Ground-state phase diagram of the Ising model on the centred rectangular lattice

The infinite centred rectangular lattice consists of the integer points (x, y) with x + y even, with metric R² = x² + 2y². Each site has a spin σ = ±1, and H = Σ J σᵢσⱼ + Σ Y σᵢσⱼσₖσₗ, counting each pair once, with couplings labelled by symmetry class. Y acts on every image of the rhombus (1,−1), (0,0), (2,0), (1,1) (1 per site).

class | R² | example | pairs per site
1 | 3 | (0,0) to (1,1) | 2
3 | 8 | (0,0) to (0,2) | 1

Bound the ground-state energy per site, E₀, for all real J₁, J₃ and Y.

With spatial averages C = ⟨σᵢσⱼ⟩ and U = ⟨σᵢσⱼσₖσₗ⟩, the energy per site is E = 2J₁C₁ + J₃C₃ + YU. An inequality that holds in every state of a small cluster can be averaged over all the cluster's symmetry images. That makes it a linear constraint on these moments in any configuration, periodic or not. Below, a, b, c, … are the values on a cluster's sites, in order, and brackets give the classes of their pairs.

On the triangle a (0,0), b (1,1), c (0,2) [ab, bc in class 1; ac in 3], ⟨(a−b+c)²⟩ = 3 − 4C₁ + 2C₃ ≥ 1, as the sum is odd, so L₁ = 1 − 2C₁ + C₃ ≥ 0.
On the sites of L₁, (a+b+c)² ≥ 1 gives L₂ = 1 + 2C₁ + C₃ ≥ 0.
On the rhombus a (1,−1), b (0,0), c (2,0), d (1,1), add these lines, whose means follow the arrows:
  −(ab + ac + bd + cd) → −4C₁
  2abcd → 2U
Over 2⁴ states the least sum is −2, so L₃ = 1 − 2C₁ + U ≥ 0.
On the sites of L₃, add:
  ab + ac + bd + cd → 4C₁
  2abcd → 2U
Over 2⁴ states the least sum is −2, so L₄ = 1 + 2C₁ + U ≥ 0.

These, with the obvious 1 − C₃ ≥ 0 and 1 − U ≥ 0, enclose a polytope with 5 vertices. As E is linear, its least value at a vertex bounds E₀ from below.

vertex | k with Lₖ = 0 | C₁ | C₃ | U | E
I | 1, 3 | 1 | 1 | 1 | 2J₁ + J₃ + Y
II | 1, 2 | 0 | −1 | 1 | Y − J₃
III | 2, 4 | −1 | 1 | 1 | J₃ + Y − 2J₁
IV | 3, 4 | 0 | 1 | −1 | J₃ − Y
V | 1, 2, 3, 4 | 0 | −1 | −1 | −J₃ − Y

Periodic structures realize these:
I: σ = +1 everywhere.
II: σ = −1 only where x − y ≡ 0 mod 4 (2-site cell).
III: σ = −1 only where x ≡ 0 mod 2 (2-site cell).
IV: σ = −1 only where x ≡ 0, 1 mod 4 (4-site cell).
V: σ = −1 only where y ≡ 0, 1 mod 4 (4-site cell).

As all 5 are realized, the bound is always exact. A realized vertex is a ground state wherever no adjacent vertex (in brackets) is lower:
I: J₁ + J₃ ≤ 0 (II), J₁ ≤ 0 (III), J₁ + Y ≤ 0 (IV), J₁ + J₃ + Y ≤ 0 (V).
II: J₁ + J₃ ≥ 0 (I), J₃ ≥ J₁ (III), Y ≤ 0 (V).
III: J₁ ≥ 0 (I), J₁ ≥ J₃ (II), J₁ ≥ Y (IV), J₁ ≥ J₃ + Y (V).
IV: J₁ + Y ≥ 0 (I), Y ≥ J₁ (III), J₃ ≤ 0 (V).
V: J₁ + J₃ + Y ≥ 0 (I), Y ≥ 0 (II), J₃ + Y ≥ J₁ (III), J₃ ≥ 0 (IV).

The last table starts from the box in which each moment has its own range, and admits the Lₖ by cluster size. It counts the region's vertices and those that a structure realizes. The searches whose results were kept took 0.4 s.

inequalities | vertices | realized | relative volume
none | 8 | 2 | 3.00
up to 3 sites | 6 | 4 | 1.50
up to 4 sites | 5 | 5 | 1.00